The equation of state of the Hubbard model on the sawtooth chain

Spin-½ electrons move on an infinite one-dimensional lattice with sites A and B in each cell. Each cell's bonds, with the far end's cell offset in brackets, are of two types:
  α (base): A–A(1), with t = 1
  β (teeth): A–B, B–A(1), with t = 0.7
Coordination numbers are 4 for A, and 2 for B.

  H = −Σ_bonds t T_ij + Σ_sites U d_i,

with T_ij = Σ_σ (c†_iσ c_jσ + h.c.), n_i = n_i↑ + n_i↓ and d_i = n_i↑ n_i↓. Here U = 2. Let e(n) be the ground-state energy per site at n electrons per site. What do bounds on it prove about the chemical potential, the charge gap at n = 1 and phase separation?

Bounds are rounded outwards (lower ones down, upper ones up), and the lines' intercepts down. Percentages come from the printed numbers.

Lower bounds come from Anderson's argument. In a symmetry-averaged state equivalent terms have equal means, so one cell of H − μ Σ n_i has the same mean as any cluster operator h with the same total coefficient for each type of term. That mean is at least the lowest level of h over all particle numbers. The coefficients are optimized on the sites A0 B0 A1 A2, and then on A0 B0 A1 B1 A2 B2 A3, there with T_ij and S_i·S_j allowed on further pairs (S_i the spin at i), in 1 s a point. Sites are named by position, so B1 is site B of cell 1. Upper bounds are from matrix-product states of bond dimension up to 56. The gap between the two is given relative to the energy that the upper bound gains over uncorrelated sites, filled at random so as to minimize just the on-site terms.

At n = 1, with sites numbered from 1 as listed, the coefficients on four sites, at μ = 1.47, round to
  h = −0.69 T_13 − 0.31 T_34 − 0.6 T_12 − 0.8 T_23 + 0.53 d_1 + 1.4 d_3 + 0.07 d_4 + 2 d_2 − 0.64 n_1 − 0.94 n_3 + 0.11 n_4 − 1.47 n_2.
With 0, 1, 2, … electrons the lowest levels are about 0.00, −2.49, −4.54, −4.627, −4.632, −4.55, −4.07, −3.22, −1.88. The proved minimum gives e ≥ [−4.6320 + 1.47 × 2]/2 = −0.8460. A separate certificate, not shown, has less rounded coefficients, and its own minimum over all particle numbers gives −0.8436.

The table's other lower bounds, including all those on 7 sites, come from separate certificates that are not shown. Unless stated otherwise, what follows uses the better lower bound in each row. Each certificate holds at every density, as a line of slope μ below e(n).
n | lower bound, 4 sites | lower bound, 7 sites | upper bound | uncorrelated sites | gap | the better bound's line
1/4 | −0.6582 | −0.6484 | −0.6032 | 0 | 7.5% | −0.0399 − 2.434n
1/2 | −1.1183 | −0.9678 | −0.9170 | 0 | 5.5% | −0.6083 − 0.719n
3/4 | −1.1711 | −0.9688 | −0.9393 | 0 | 3.1% | −1.2373 + 0.358n
1 | −0.8436 | −0.7643 | −0.7503 | 0 | 1.9% | −2.0493 + 1.285n
5/4 | −0.3678 | −0.2936 | −0.2662 | 0.5000 | 3.6% | −3.1011 + 2.246n
3/2 | 0.2872 | 0.3265 | 0.3540 | 1.0000 | 4.3% | −3.6365 + 2.642n
7/4 | 1.0406 | 1.0443 | 1.0765 | 1.5000 | 7.6% | −5.2435 + 3.593n
Exactly, e(0) = 0 and e(2) = 2.

Since e is convex, its slopes on either side of n lie between those of any chords to a lower and a higher density. The best chords give:
  n = 1/4: μ ≥ (−0.6484 − 0)/0.25 ≥ −2.60 and μ ≤ (−0.9170 + 0.6484)/0.25 ≤ −1.07
  n = 1/2: μ ≥ (−0.9678 + 0.6032)/0.25 ≥ −1.46 and μ ≤ (−0.9393 + 0.9678)/0.25 ≤ 0.12
  n = 3/4: μ ≥ (−0.9688 + 0.9170)/0.25 ≥ −0.21 and μ ≤ (−0.7503 + 0.9688)/0.25 ≤ 0.88
  n = 1: μ ≥ (−0.7643 + 0.9393)/0.25 ≥ 0.70 and μ ≤ (−0.2662 + 0.7643)/0.25 ≤ 2.00
  n = 5/4: μ ≥ (−0.2936 + 0.7503)/0.25 ≥ 1.82 and μ ≤ (0.3540 + 0.2936)/0.25 ≤ 2.60
  n = 3/2: μ ≥ (0.3265 + 0.2662)/0.25 ≥ 2.37 and μ ≤ (1.0765 − 0.3265)/0.25 ≤ 3.00
  n = 7/4: μ ≥ (1.0443 − 0.3540)/0.25 ≥ 2.76 and μ ≤ (2 − 1.0443)/0.25 ≤ 3.83
The charge gap at n = 1, the jump of the slope, is at most 2.00 − 0.70 = 1.3. Chords cannot show that it is positive.

If two densities coexist, e is linear between them. That rules out these pairs, and any that enclose them:
  0 and 1/2: mixed with weights 1/2 and 1/2, they have energy at least −0.4839, but e(1/4) ≤ −0.6032;
  1/4 and 3/4: mixed with weights 1/2 and 1/2, they have energy at least −0.8086, but e(1/2) ≤ −0.9170;
  1/2 and 1: mixed with weights 1/2 and 1/2, they have energy at least −0.8661, but e(3/4) ≤ −0.9393;
  3/4 and 5/4: mixed with weights 1/2 and 1/2, they have energy at least −0.6312, but e(1) ≤ −0.7503;
  1 and 3/2: mixed with weights 1/2 and 1/2, they have energy at least −0.2189, but e(5/4) ≤ −0.2662;
  5/4 and 7/4: mixed with weights 1/2 and 1/2, they have energy at least 0.3753, but e(3/2) ≤ 0.3540;
  3/2 and 2: mixed with weights 1/2 and 1/2, they have energy at least 1.1632, but e(7/4) ≤ 1.0765.

At a given μ the density minimizes e − μn. A line a + sn and a trial value Φ of e − μn then require a + (s − μ)n ≤ Φ.
  At μ = −1 the state with n = 1/2 reaches −0.4170, so n ≥ (−0.4170 + 0.0399)/(−2.434 + 1) ≥ 0.26 and n ≤ (−0.4170 + 1.2373)/(0.358 + 1) ≤ 0.61.
  At μ = 0 the state with n = 3/4 reaches −0.9393, so n ≥ (−0.9393 + 0.6083)/(−0.719) ≥ 0.46 and n ≤ (−0.9393 + 1.2373)/0.358 ≤ 0.84.
  At μ = 1 the state with n = 1 reaches −1.7503, so n ≥ (−1.7503 + 1.2373)/(0.358 − 1) ≥ 0.79 and n ≤ (−1.7503 + 2.0493)/(1.285 − 1) ≤ 1.05.
  At μ = 2.5 the state with n = 3/2 reaches −3.3960, so n ≥ (−3.3960 + 3.1011)/(2.246 − 2.5) ≥ 1.16 and n ≤ (−3.3960 + 5.2435)/(3.593 − 2.5) ≤ 1.70.